Replacing the long-range repulsion in a C₁₂H₁₂ non-Kekulé diradical with one square by a short-range lower bound

The molecule is C₁₂H₁₂, with the SMILES [CH2]C=CC(C=C)=CC1=CC([CH2])=C1. Its 12 carbons, numbered in that order, have one π orbital each, and the 12 bonds are 1–2–3–4–5–6, 7–8–9–10–11, 4–7, 8–12 and 10–12. The Hamiltonian is H = −t Σ hᵢⱼ + U Σ nᵢ↑nᵢ↓ + Σ Vᵢⱼ(nᵢ − 1)(nⱼ − 1), where hᵢⱼ = Σσ (c†ᵢσ cⱼσ + h.c.) hops along a bond. Here t = 2.4 eV and U = 11.13 eV. The geometry is idealized as flat, with bonds of 1.4 Å, regular rings, radial bonds from the rings and 120° angles in the chains; 1–2–3–4, 2–3–4–5, 7–4–5–6, 3–4–7–8 and 4–7–8–12 are trans. The last sum has each pair of atoms once. At r Å apart, Vᵢⱼ is the Mataga–Nishimoto form U/(1 + Ur/14.4) rounded to 0.01 eV, which at the shortest distances gives 5.35 eV at 1.40 Å, 4.40 eV at 1.98 Å and 3.87 eV at 2.425 Å.

E₀ is the lowest energy of this finite Pariser–Parr–Pople model with 12 π electrons. How much of the repulsion can a short-range model keep, while staying below it as an operator?

Bounds are rounded outwards (lower ones down, upper ones up), and the uniform repulsion W is rounded down. Errors come from the printed numbers.

Up to one-body terms the repulsion is ½Σᵢⱼ Vᵢⱼnᵢnⱼ, with Vᵢᵢ = U. Some of its rows are:
atom 1: 11.13, 5.35, 3.87, 2.88, 2.34, 2.27, 2.62, 2.09, 1.81, 1.62, 1.40, 1.81
atom 2: 5.35, 11.13, 5.35, 3.87, 2.88, 2.62, 3.52, 2.62, 2.19, 1.93, 1.62, 2.19
atom 3: 3.87, 5.35, 11.13, 5.35, 3.87, 3.52, 3.87, 2.88, 2.49, 2.09, 1.74, 2.29
atom 4: 2.88, 3.87, 5.35, 11.13, 5.35, 3.87, 5.35, 3.87, 3.28, 2.59, 2.09, 2.83
atom 5: 2.34, 2.88, 3.87, 5.35, 11.13, 5.35, 3.87, 3.52, 3.53, 2.64, 2.16, 2.64
atom 6: 2.27, 2.62, 3.52, 3.87, 5.35, 11.13, 2.88, 2.62, 2.69, 2.13, 1.83, 2.10

Put xᵢ = nᵢ − 1, so that Σxᵢ = 0; all eigenvalues below are on such neutral vectors. If V − W is positive semidefinite on them, dropping ½x·(V − W)x can only lower the energy. This is Onsager's argument, and it leaves the repulsion W and a one-body potential. The simpler model's ground state, tried in the full H, also gives an upper bound. A uniform on-site W can be as large as V's least eigenvalue, 4.575 eV, whose charge pattern is (0.03, −0.18, 0.27, −0.46, 0.23, −0.12, 0.40, −0.48, 0.27, −0.28, 0.06, 0.26). With W = 4.57 eV, the dropped term's mean in H's numerical ground state is spread over V's eigenvectors as follows.

eigenvalue v | ⟨x²⟩ along it | ½(v − 4.57)⟨x²⟩
4.575 | 0.5125 | 0.001
4.716 | 0.4655 | 0.034
5.232 | 0.4395 | 0.145
5.310 | 0.4461 | 0.165
5.904 | 0.4009 | 0.267
6.655 | 0.2695 | 0.281
6.712 | 0.2497 | 0.267
7.819 | 0.1862 | 0.302
9.992 | 0.1310 | 0.355
11.836 | 0.0686 | 0.249
17.611 | 0.0338 | 0.220

A small semidefinite program then chooses, for each of three ranges, a W that is positive semidefinite on neutral vectors and makes that mean nearly least, and V − W ⪰ 0 is checked exactly after rounding. The longest-ranged W is not shown. The table has each entry where some W isn't 0.

atom or pair | V | W on-site | W up to one bond
1 | 11.13 | 6.84 | 7.62
2 | 11.13 | 3.80 | 6.63
3 | 11.13 | 5.38 | 5.93
4 | 11.13 | 3.57 | 5.71
5 | 11.13 | 4.74 | 5.91
6 | 11.13 | 5.88 | 7.31
7 | 11.13 | 5.57 | 6.03
8 | 11.13 | 3.62 | 5.77
9 | 11.13 | 5.73 | 6.38
10 | 11.13 | 3.55 | 6.07
11 | 11.13 | 7.29 | 7.38
12 | 11.13 | 5.93 | 6.31
1–2 | 5.35 | 0 | 1.57
2–3 | 5.35 | 0 | 0.67
3–4 | 5.35 | 0 | 0.70
4–5 | 5.35 | 0 | 0.61
4–7 | 5.35 | 0 | 0.65
5–6 | 5.35 | 0 | 1.05
7–8 | 5.35 | 0 | 0.79
8–9 | 5.35 | 0 | 0.82
8–12 | 5.35 | 0 | 0.74
9–10 | 5.35 | 0 | 0.74
10–11 | 5.35 | 0 | 1.35
10–12 | 5.35 | 0 | 0.71

Each interacting model's energy is certified by Barta's inequality in Lieb's cone of spin-reflection-positive states, in about 7.9 s. The best determinant found, with Sᶻ = 1, gives −18.483 eV, which is 2.013 eV above the last row's upper bound. Errors are measured from that bound, as shares of this correlation energy.

W | largest eigenvalue of V − W | dropped term's mean in H's state | Σ⟨nᵢ↑nᵢ↓⟩ in the simpler model | E₀ ≥ | E₀ ≤ | lower bound's error
none (Hartree) | 17.61 | 9.608 | degenerate | −33.865 | – | 664%
uniform on-site | 13.04 | 2.286 | 1.91 | −23.120 | −20.075 | 130%
on-site | 12.59 | 1.674 | 1.80 | −22.393 | −20.216 | 94%
up to one bond | 9.45 | 0.797 | 1.70 | −21.354 | −20.425 | 43%
up to two bonds | 6.45 | 0.416 | 1.66 | −20.936 | −20.470 | 22%
all of V | 0.00 | 0.000 | 1.60 | −20.497 | −20.496 | –

Cutting V off in the fluctuations x, while keeping the one-body potential, isn't safe. Taking U alone or U and the bonds' Vᵢⱼ as W leaves least eigenvalues of −6.56 and −8.07 eV in V − W, and gives energies of about −14.159 and −20.380 eV, both above E₀.